The occupation of 8a′ in hydroxylamine from density matrices under an energy cap

Hydroxylamine, H₃NO, has the SMILES NO, whose order numbers its heavy atoms. The conformer taken has these (x, y, z) in Å and their images under x → −x: N1 (0, 0.05, −0.52), O2 (0, 0.02, 0.92), H on N1 (−0.81, −0.52, −0.77), H on O2 (0, 0.96, 1.15). Ĥ is the Coulomb Hamiltonian of 8 electrons (10 more are frozen) in 8 orbitals: 5a′² 6a′² 2a″² 7a′² of Hartree–Fock (RHF) in cc-pVDZ, and the span of their 4 most occupied MP2 natural virtuals. Its rounded integrals define a finite-basis problem, not the continuum one. Energies are in mEh, with totals counted from E(RHF) = −130.996 Eh. The Fock levels are 5a′ −662 (62% on O2), 6a′ −605 (50% on O2), 2a″ −471 (82% on O2), 7a′ −422 (74% on N1), 8a′ 537 (52% on N1), 9a′ 950, 10a′ 1008 and 3a″ 1186. Percentages are uncertified weights of orbitals on atoms and, below, of vectors in excitations i → a of the RHF determinant (only the largest are listed).

ψ is the lowest of 924 ¹A′ states (in Cs), and A is the occupation of 8a′, the number of electrons in that orbital. Operators are projected on these states. Enclose ⟨A⟩ in ψ by semidefinite programs over the 616 elements of the one- and two-electron density matrices, given the electron number N, the spin S and an upper bound U on the energy. Bounds are rounded outwards. Widths are taken from the printed bounds; other table entries, intermediate steps and diagnostics use unrounded values.

The one-electron matrix of A has the rounded eigenvalues 0 (×7), 1. Filling the unrounded ones from either end with 4 pairs gives A₋ = 0 ≤ A ≤ A₊ = 2. Every state has ⟨O†O⟩ ≥ 0 for O ~ aa (D), a†a† (Q) and a†a (G), and ⟨O†O + OO†⟩ ≥ 0 for aaa (T1). For O ~ a†a that keep its spin and spatial symmetry, the eigenstate ψ also obeys 16 Brillouin equations ⟨[Ĥ, O]⟩ = 0 (B) and, being the lowest, stability, ⟨[O†, [Ĥ, O]]⟩ ≥ 0 (St). So ⟨A⟩ lies between the extremes of A over all density matrices that pass these tests and have ⟨Ĥ⟩ ≤ U; no gap is needed. With U = −90.12, from full CI, verified dual solutions give these intervals, whose widths are in units of 0.0340, the distance from RHF's 0 to the uncertified true 0.0340:
conditions | largest block | seconds | energy ≥ | ⟨A⟩ | width
D and occupations ≤ 2 | 24 | 0.81 | −3399 | [A₋, A₊] | 59
DQ | 24 | 1.2 | −501 | [A₋, 1.23] | 36
DQG | 40 | 2.5 | −95.5 | [0.014, 0.072] | 1.7
DQG + B | 40 | 2.4 | −95.5 | [0.014, 0.072] | 1.7
DQG + T1 | 94 | 11 | −92.2 | [0.021, 0.057] | 1.1
DQG + T1 + B | 94 | 11 | −92.2 | [0.021, 0.056] | 1.0

B removes under 3% of the DQG width. It cannot raise the energy bound, since the relaxed set is closed under orbital rotations. T1 takes the distance from that bound to U from 5.38 to 2.08, for which a square-root law predicts a width of 0.058×√(2.08/5.38) ≈ 0.036; it is 0.036. Keeping occupations between 0 and 2, DQG + B gives [0.011, 0.098] without D, [0.011, 0.104] without Q and [A₋, 1.21] without G.

On states of this N and S, with the squares O†O sorted by O's spin, the DQG certificates read, with rounded multipliers, A − 0.014 ⪰ 0.00144(U − Ĥ) + squares, whose mean in ψ includes 61% from singlet G, 11% from singlet D and 11% from triplet G; and 0.072 − A ⪰ 0.00399(U − Ĥ) + squares, whose mean in ψ includes 52% from singlet G, 16% from singlet Q and 15% from triplet G. DQG's extreme one-electron density matrices (uncertified) differ most in:
element | of A | at the minimum | in ψ | at the maximum
8a′ | 1 | 0.014 | 0.034 | 0.072
6a′ | 0 | 1.987 | 1.976 | 1.956
5a′–8a′ | 0 | 0.007 | 0.018 | 0.031
7a′ | 0 | 1.985 | 1.981 | 1.968
The minimum has |⟨[Ĥ, O]⟩| = 9.5 for the rotation of 5a′ into 8a′, and a violated doublet T1 condition, led by a(5a′) a(10a′) a(7a′). The maximum has |⟨[Ĥ, O]⟩| = 16 for the rotation of 5a′ into 8a′, and a violated doublet T1 condition, led by a(6a′) a(10a′) a(8a′).

Looser caps give these intervals, beside the extremes over genuine states under the same cap:
cap U | all ¹A′ states (uncertified) | DQG | DQG + B | DQG + B + St
none | – | [A₋, A₊] | [A₋, A₊] | [A₋, 2.00]
0 (RHF) | [0.00, 0.27] | [A₋, 0.30] | [A₋, 0.30] | [A₋, 0.30]
−86.9 (CISD) | [0.017, 0.059] | [0.010, 0.084] | [0.010, 0.084] | [0.010, 0.084]
−90.12 (full CI) | [0.0333, 0.0348] | [0.014, 0.072] | [0.014, 0.072] | [0.014, 0.072]